Klein–Gordon levels of a pion bound to a Gaussian U nucleus, from both sides

In the continuum in three dimensions (ħ = c = 1, unit mass), (E − V)²ψ = (1 − ∇²)ψ with V = −0.672 erf(0.3r)/r. This models a fixed nucleus with Z = 92, with rounded parameters and no other forces, and mc² is taken as 139.6 MeV. Bound the lowest positive E for ℓ = 0, ℓ = 1 and ℓ = 2. Errors are relative to the binding energy 1 − E.

Bounds are rounded outwards (lower ones down, upper ones up). Errors come from the printed numbers.

In each sector, and for any φ(r), completing a square gives 1 − ∇² ≥ M = 1 + φ′ + (2ℓ + 2)φ/r − φ². A solution needs (E − V)² ≥ M somewhere, and V ≤ 0, so E ≥ inf L with L = V + √M. From above, a trial energy E < 1 is at or above the level once ⟨(E − V)²⟩ ≥ 1 + ⟨p²⟩ in some state, so any reduced radial function u gives E ≤ ⟨V⟩ + √(1 + ⟨p²⟩ − ⟨V²⟩ + ⟨V⟩²). From a simple start, and with coefficients from convex optimization, each step adds the term that does best and can be rounded and proved in interval arithmetic, with near ties going to the shorter formula. A few of the others, picked by rank, are compared with it, using unrounded and uncertified optima. The tables give L at a few radii, the lower bound's error, and the time to round and prove it. Errors are measured from the middle of a validated node count's interval.

Take ℓ = 0. A point nucleus gives no bound, since 0.672 > 0.5.
1. With φ = 0.3, M = 0.6/r + 0.91 and L ≥ 0.874, tightest at r ≈ 3.3.
2. Adding r e^(−0.1r) removes 93% of the error. That gain would be 98% as large with r/√(25 + r²) and 24% with r/(0.5 + r). The constant drops out. With φ = 0.1047r e^(−0.1r), M = 1 + 0.3141e^(−0.1r) − 0.01047r e^(−0.1r) − 0.01096209r²e^(−0.2r) and L ≥ 0.8962, tightest at r ≈ 2.7 and 9.2.
A node count gives 0.89791981 < E < 0.89791982.
step | L(0.9) | L(2.4) | L(4.3) | L(6.9) | L(10) | error | time
1 | 1.034 | 0.883 | 0.879 | 0.901 | 0.918 | 23% | 20 ms
2 | 0.9053 | 0.8965 | 0.8980 | 0.8979 | 0.8965 | 1.7% | 50 ms
u = r e^(−0.29r) has ⟨p²⟩ = 0.0841, ⟨V⟩ ≈ −0.13859 and ⟨V²⟩ ≈ 0.02153, so the root is about 1.04009 and E ≤ 0.9015 (3.5%). u = r e^(−0.447√(r² + 25)) has ⟨p²⟩ ≈ 0.08627280, ⟨V⟩ ≈ −0.14346921 and ⟨V²⟩ ≈ 0.02235525, so the root is about 1.04139376 and E ≤ 0.8979246 (0.0047%). The Schrödinger level, near 0.89965 with its rest mass, is too high by about 1.7%.

Take ℓ = 1. As V ≥ −0.672/r, N = ½ + √(2.25 − 0.451584) ≈ 1.84105 gives E ≥ N/√(N² + 0.451584) ≥ 0.9393 (18%).
1. With φ = 0.33, M = 1.32/r + 0.8911 and L ≥ 0.9432, tightest at r ≈ 6.4.
2. Adding r/(100 + r²) removes 71% of the error. That gain would be 97% as large with r e^(−0.1r). With φ = 0.13 + 3.53r/(100 + r²), M = 0.52/r + 0.9831 + 17.65/(100 + r²) − 0.9178r/(100 + r²) − 19.5209r²/(100 + r²)² and L ≥ 0.9469, tightest at r ≈ 4.4 and 11.
3. Adding r e^(−r) removes 60% of the error. That gain would be 71% as large with e^(−0.5r). With φ = 0.16 + 2.78r/(100 + r²) − 0.256r e^(−r), M = 0.64/r + 0.9744 + 13.9/(100 + r²) − 0.8896r/(100 + r²) − 1.28e^(−r) + 0.33792r e^(−r) − 13.2884r²/(100 + r²)² + 1.42336r²e^(−r)/(100 + r²) − 0.065536r²e^(−2r) and L ≥ 0.94781, tightest at r ≈ 4.9 and 9.5.
A node count gives 0.94840912 < E < 0.94840914.
step | L(2) | L(4.8) | L(7.8) | L(12) | L(20) | error | time
1 | 1.0425 | 0.9457 | 0.9437 | 0.9445 | 0.9447 | 10% | 30 ms
2 | 0.9752 | 0.9472 | 0.9479 | 0.9472 | 0.9546 | 2.9% | 60 ms
3 | 0.94901 | 0.94782 | 0.94797 | 0.94841 | 0.95501 | 1.2% | 0.1 s
u = r² e^(−0.28r) has ⟨p²⟩ = 49/625 = 0.0784, ⟨V⟩ ≈ −0.088825 and ⟨V²⟩ ≈ 0.009332, so the root is about 1.037766 and E ≤ 0.94895 (1.0%). u = r² e^(−0.331√(r² + 16)) has ⟨p²⟩ ≈ 0.08315312, ⟨V⟩ ≈ −0.09171573 and ⟨V²⟩ ≈ 0.00968920, so the root is about 1.04013254 and E ≤ 0.9484169 (0.015%).

Take ℓ = 2. As V ≥ −0.672/r, N = ½ + √(6.25 − 0.451584) ≈ 2.90799 gives E ≥ N/√(N² + 0.451584) ≥ 0.97432 (0.90%).
1. With φ = 0.228, M = 1.368/r + 0.948016 and L ≥ 0.9735, tightest at r ≈ 6.5.
2. Adding r/(25 + r²) removes 84% of the error. That gain would be 99% as large with r/√(400 + r²). With φ = 0.224 + 0.105r/(25 + r²), M = 1.344/r + 0.949824 + 0.735/(25 + r²) − 0.04704r/(25 + r²) − 0.221025r²/(25 + r²)² and L ≥ 0.97438, tightest at r ≈ 16.
3. Adding e^(−0.1r) removes 67% of the error. That gain would be 54% as large with r/(2 + r). With φ = 0.187 + 1.38r/(25 + r²) − 0.1868e^(−0.1r), M = 1.122/r + 0.965031 − 1.1208e^(−0.1r)/r + 0.0885432e^(−0.1r) − 0.03489424e^(−0.2r) + 9.66/(25 + r²) − 0.51612r/(25 + r²) + 0.515568r e^(−0.1r)/(25 + r²) − 4.6644r²/(25 + r²)² and L ≥ 0.974494, tightest at r ≈ 15.
A node count gives 0.97454897 < E < 0.97454898.
step | L(5) | L(9.5) | L(15) | L(21) | L(30) | error | time
1 | 0.9754 | 0.9743 | 0.9746 | 0.9746 | 0.9744 | 4.1% | 30 ms
2 | 0.97759 | 0.97440 | 0.97439 | 0.97440 | 0.97443 | 0.66% | 70 ms
3 | 0.974942 | 0.974518 | 0.974495 | 0.974522 | 0.974858 | 0.22% | 0.1 s
u = r³ e^(−0.23r) has ⟨p²⟩ = 0.0529, ⟨V⟩ ≈ −0.0513118 and ⟨V²⟩ ≈ 0.0031149, so the root is about 1.0258743 and E ≤ 0.974563 (0.055%). u = r³ e^(−0.229√(r² + 2.25)) has ⟨p²⟩ ≈ 0.05165836, ⟨V⟩ ≈ −0.05072465 and ⟨V²⟩ ≈ 0.00303777, so the root is about 1.02527732 and E ≤ 0.9745527 (0.015%).

Without the node counts, the best bounds above put the steps from one of these levels to the next between 6.96 and 7.29 MeV, and between 3.640 and 3.734 MeV.